Sums of squares for a spin-½ chain with XX, ZZ and Z terms

Each site n ∈ ℤ has a spin ½, with Pauli matrices Xₙ, Yₙ, Zₙ, and

H = Σₙ [XₙXₙ₊₁ + ZₙZₙ₊₁ + 0.75 Zₙ].

Bound the ground-state energy per site, e, by writing H as a constant plus squares.

Bounds are rounded outwards (lower ones down, upper ones up), but values after ≈ are rounded to the nearest. Gaps come from the printed numbers.

Term by term, e ≥ −2.75. Anticommuting terms do better: (X₁X₂ + Z₂Z₃)² = 2, which leaves 0.75Z₁, so e ≥ −0.75 − √2 ≥ −2.165.

A square A†A has a nonnegative mean, and a Pauli string's lies in [−1, 1]. Write ≃ for equality once summed over translates.
A = 10 + 3Z₂ + 7X₁X₂ + 7Z₂Z₃ has A†A = 207 + 60Z₂ + 42Z₃ + 140X₁X₂ + 140Z₂Z₃ ≃ 207 + 102Z₁ + 140X₁X₂ + 140Z₁Z₂.
The summand of H is then ≃ (1/140) A†A − 207/140 + (3/140) Z₁, so e ≥ −207/140 − 3/140 = −3/2 ≈ −1.5000.

A better choice:
B = 3 + Z₂ + 2X₁X₂ + 2Z₂Z₃ has B†B = 18 + 6Z₂ + 4Z₃ + 12X₁X₂ + 12Z₂Z₃ ≃ 18 + 10Z₁ + 12X₁X₂ + 12Z₁Z₂.
C = 7 + 2Z₂ + 5Z₁Z₂ + 5X₂X₃ has C†C = 103 + 20Z₁ + 28Z₂ + 70Z₁Z₂ + 70X₂X₃ ≃ 103 + 48Z₁ + 70X₁X₂ + 70Z₁Z₂.
The summand of H is then ≃ (9/248) B†B + (1/124) C†C − 46/31, so e ≥ −46/31 ≈ −1.4839.

A better choice:
D = 12 + 5Z₁ + 3Z₂ + 2Z₃ + 6Z₁Z₂ + 8X₂X₃ + 3Z₃Z₄ + Z₁X₂X₃ − 3Z₂Z₃Z₄ has D†D = 301 + 172Z₁ + 114Z₂ + 48Z₃ + 12Z₄ + 174Z₁Z₂ + 202X₂X₃ + 12Z₂Z₃ + 54Z₃Z₄ + 20Z₁Z₃ − 12Z₂Z₄ + 104Z₁X₂X₃ + 24Z₁Z₂Z₃ + 48Y₂Y₃Z₄ − 54Z₂Z₃Z₄ − 6Z₁Z₃Z₄ + 6Z₁Y₂Y₃Z₄ + 6Z₁Z₂Z₃Z₄ ≃ 301 + 346Z₁ + 202X₁X₂ + 240Z₁Z₂ + 8Z₁Z₃ + 48Y₁Y₂Z₃ + 104Z₁X₂X₃ − 30Z₁Z₂Z₃ − 6Z₁Z₃Z₄ + 6Z₁Y₂Y₃Z₄ + 6Z₁Z₂Z₃Z₄.
E = 7 + Z₃ + Z₁Z₂ + 5X₂X₃ + 3Z₃Z₄ − 2Z₁X₂X₃ − Y₂Y₃Z₄ − Z₂Z₃Z₄ has E†E = 91 − 20Z₁ − 6Z₂ + 14Z₃ + 6Z₄ + 14Z₁Z₂ + 68X₂X₃ + 42Z₃Z₄ − 2Z₂Z₄ − 28Z₁X₂X₃ + 2Z₁Z₂Z₃ − 4Y₂Y₃Z₄ − 4Z₂Z₃Z₄ − 2Z₁Z₃Z₄ − 4Z₁Y₂Y₃Z₄ + 2Z₁Z₂Z₃Z₄ ≃ 91 − 6Z₁ + 68X₁X₂ + 56Z₁Z₂ − 2Z₁Z₃ − 4Y₁Y₂Z₃ − 28Z₁X₂X₃ − 2Z₁Z₂Z₃ − 2Z₁Z₃Z₄ − 4Z₁Y₂Y₃Z₄ + 2Z₁Z₂Z₃Z₄.
F = 10 + 4Z₂ + Z₃ + 7Z₁Z₂ + 7X₂X₃ − 4Z₁X₂X₃ − 7Y₂Y₃Z₄ + 5Z₂Z₃Z₄ has F†F = 305 + 80Z₂ + 20Z₃ + 140Z₁Z₂ + 210X₂X₃ + 8Z₂Z₃ + 40Z₃Z₄ + 10Z₂Z₄ − 80Z₁X₂X₃ + 14Z₁Z₂Z₃ − 210Y₂Y₃Z₄ + 198Z₂Z₃Z₄ + 70Z₁Z₃Z₄ + 40Z₁Y₂Y₃Z₄ − 56Z₁Z₂Z₃Z₄ ≃ 305 + 100Z₁ + 210X₁X₂ + 188Z₁Z₂ + 10Z₁Z₃ − 210Y₁Y₂Z₃ − 80Z₁X₂X₃ + 212Z₁Z₂Z₃ + 70Z₁Z₃Z₄ + 40Z₁Y₂Y₃Z₄ − 56Z₁Z₂Z₃Z₄.
The summand of H is then ≃ 0.00218 D†D + 0.007 E†E + 0.00037 F†F − 1.40603 + 0.00072 Z₁ + 0.00594 X₁X₂ + 0.01524 Z₁Z₂ − 0.00714 Z₁Z₃ + 0.00106 Y₁Y₂Z₃ − 0.00112 Z₁X₂X₃ + 0.00096 Z₁Z₂Z₃ + 0.00118 Z₁Z₃Z₄ + 0.00012 Z₁Y₂Y₃Z₄ − 0.00636 Z₁Z₂Z₃Z₄, so e ≥ −1.44587, after subtracting the sizes of the leftover strings.

Matrix-product states of bond dimension χ give e ≤ −1.291 (χ = 2), −1.306 (χ = 4) and −1.307 (χ = 8 to 32). From its unrounded means, the best has ⟨D†D⟩ = 19, ⟨E†E⟩ = 8.8 and ⟨F†F⟩ = 33. With their weights these contribute 0.041 + 0.062 + 0.012 = 0.115 to its excess of about 0.139 over −1.44587, and the leftover strings the rest. The best product state found has −1.070, which puts the correlation energy at about 0.237. Gaps to −1.307 below are fractions of that.

A semidefinite program finds the best squares built from all strings, of limited length, in a window of sites, with leftover terms of H bounded by their size:

most factors | most sites spanned | window | strings | e ≥ | gap | time
1 | 1 | 4 | 13 | −2.052 | 314% | 0.02 s
1 | 1 | 12 | 37 | −2.051 | 314% | 0.03 s
2 | 2 | 4 | 40 | −1.420 | 48% | 0.03 s
2 | 2 | 10 | 112 | −1.350 | 18% | 0.1 s
2 | 3 | 6 | 100 | −1.35601 | 21% | 0.1 s
3 | 3 | 4 | 112 | −1.420 | 48% | 0.08 s
3 | 3 | 6 | 208 | −1.345 | 16% | 0.7 s
2 | 3 | 10 | 184 | −1.336 | 12% | 0.5 s
3 | 3 | 8 | 304 | −1.333 | 11% | 4 s
3 | 4 | 6 | 397 | −1.343 | 15% | 4 s

So −1.333 ≤ e ≤ −1.307. The lower bound comes from the row (3, 3, 8), by a separate certificate that is not printed. The row (2, 3, 10) falls from −1.336 to −1.354 when the squares may not use Yₙ anywhere, −1.348 without Xₙ, −1.343 without ZₙXₙ₊₁, −1.343 without XₙZₙ₊₁, −1.339 without XₙXₙ₊₁, −1.339 without ZₙZₙ₊₁, −1.338 without the identity and −1.338 without ZₙYₙ₊₁. Other strings, which it uses no more than these, were not tested.

uncertified mean | best row's optimum | trial state
XₙXₙ₊₁ | −0.705 | −0.709
ZₙZₙ₊₁ | −0.557 | −0.523
Zₙ | −0.093 | −0.100
ZₙZₙ₊₂ | 0.294 | 0.275
YₙYₙ₊₁Zₙ₊₂ | 0.138 | 0.129
ZₙXₙ₊₁Xₙ₊₂ | 0.148 | 0.149
ZₙZₙ₊₁Zₙ₊₂ | 0.193 | 0.182
ZₙZₙ₊₂Zₙ₊₃ | −0.041 | −0.024
ZₙYₙ₊₁Yₙ₊₂Zₙ₊₃ | 0.151 | 0.087